The transverse-field Ising model on an 8-site fragment of the face-centred cubic lattice, at Γ = 0.5

With Pauli matrices on 8 sites, H = C − Γ Σ Xᵢ and C = Σ J ZᵢZⱼ over 16 bonds:
J = 1 on 1–2, 1–3, 1–4, 1–5, 2–4, 2–5, 3–4, 3–6, 3–7, 4–5, 4–6, 4–7, 5–7, 5–8, 6–7, 7–8
Bound the lowest energy E₀.

Bounds are rounded outwards (lower ones down, upper ones up), and the values g(b) are rounded down before they are summed. Errors come from the printed bounds.

C is least, −6, in 12 configurations, such as {3,4,5} down, which frustrates 1–2, 3–4, 4–5, 6–7, 7–8. So −6 − 8×0.5 = −10 ≤ E₀ ≤ −6. Give each site half of its bonds' energy, of size at most ½Σ|J|. Xᵢ anticommutes with that, so E₀ ≥ −√(0.5² + 1²) − 2×√(0.5² + 1.5²) − 2×√(0.5² + 2²) − 2×√(0.5² + 2.5²) − √(0.5² + 3²) ≥ −16.544. That ignores frustration. Sharing out only 0.1C, and bounding the rest by C's minimum, E₀ ≥ −0.9×6 − √(0.5² + 0.1²) − 2×√(0.5² + 0.15²) − 2×√(0.5² + 0.2²) − 2×√(0.5² + 0.25²) − √(0.5² + 0.3²) ≥ −9.733.

No off-diagonal element is positive, so E₀ ≥ min Hψ/ψ over configurations, for any ψ > 0 (Barta). Take ψ = r^(C/2) with r = 0.66. If flipping site i raises C by 2bᵢ, then Hψ/ψ = Σ g(bᵢ) with g(b) = −b/2 − 0.5×0.66ᵇ, which is at least −3.042 at b = 6, −2.563 at 5, −2.095 at 4, −1.644 at 3, −1.218 at 2, −0.83 at 1, −0.5 at 0, −0.258 at −1, −0.148 at −2, −0.24 at −3, −0.636 at −4, −1.493 at −5, −3.05 at −6. The worst configuration at each value of C:
C | configurations | down spins of the worst | Hψ/ψ
−6 | 12 | {3,4,5} | g(3) + 3g(2) + 3g(1) + g(0) ≥ −8.288
−4 | 50 | {2,3,5} | g(4) + g(3) + g(2) + g(1) + 2g(0) + 2g(−1) ≥ −7.303
−2 | 64 | {3,5} | g(5) + g(4) + 2g(0) + 3g(−1) + g(−2) ≥ −6.58
0 | 42 | {5,6} | g(5) + g(3) + g(0) + 2g(−1) + 3g(−2) ≥ −5.667
2 | 32 | {2,3} | g(4) + g(3) + g(0) + g(−1) + 2g(−2) + 2g(−3) ≥ −5.273
4 | 28 | {1,2,4,5,6,7} | g(4) + g(2) + 2g(−1) + g(−2) + 2g(−3) + g(−4) ≥ −5.093
6 | 16 | {5} | g(5) + g(0) + g(−1) + g(−2) + 2g(−3) + 2g(−4) ≥ −5.221
8 | 4 | {1} | g(4) + g(−1) + 2g(−2) + 2g(−3) + g(−4) + g(−5) ≥ −5.258
10 | 4 | {2} | g(3) + 2g(−2) + 2g(−3) + 2g(−4) + g(−5) ≥ −5.185
12 | 2 | {1…7} | g(2) + 4g(−3) + 2g(−4) + g(−6) ≥ −6.5
16 | 2 | {} | g(−2) + 2g(−3) + 2g(−4) + 2g(−5) + g(−6) ≥ −7.936
So Barta's bound is E₀ ≥ −8.288.

The eigenvector certifies −7.33136 ≤ E₀ ≤ −7.33135. It has mean X ≈ 0.57, and weight ≈ 0.65 on the 12 minima of C. Optimized Barta and Rayleigh bounds, with sizes counted after symmetry, and errors from that upper end relative to the 1.33135 that it gains below −6:
  log ψ ∝ C (1 parameter): −8.279 (71%) and −7.175 (12%)
  a weight per bond (9 parameters): −8.001 (50%) and −7.267 (4.8%)
  + ZᵢZⱼ at distance 2 (16 parameters): −7.699 (28%) and −7.313 (1.4%)
  + any function of each bᵢ (26 parameters): −7.403 (5.4%) and −7.3244 (0.52%)
Minimizing ⟨H⟩ subject only to ⟨O†O⟩ ≥ 0 needs no enumeration. It gives −7.743 (31%; 53 moments) with O spanned by 1 and single Paulis, −7.661 (25%; 131 moments) with bond ZZ too and −7.344 (0.95%; 810 moments, 0.6 s) with all bond strings.

The two simple lower bounds at other fields, each retuned, with wC shared out among the sites and the rest bounded by C's minimum:
Γ | w | anticommutation ≥ | r | Barta ≥ | E₀ ≤
0.25 | 0.05 | −7.87 | 0.575 | −6.98 | −6.43
1 | 0.2 | −13.47 | 0.748 | −11.35 | −10.23
3 | 0.55 | −28.39 | 0.874 | −25.75 | −25.02
10 | 1 | −81.73 | 0.9543 | −80.65 | −80.36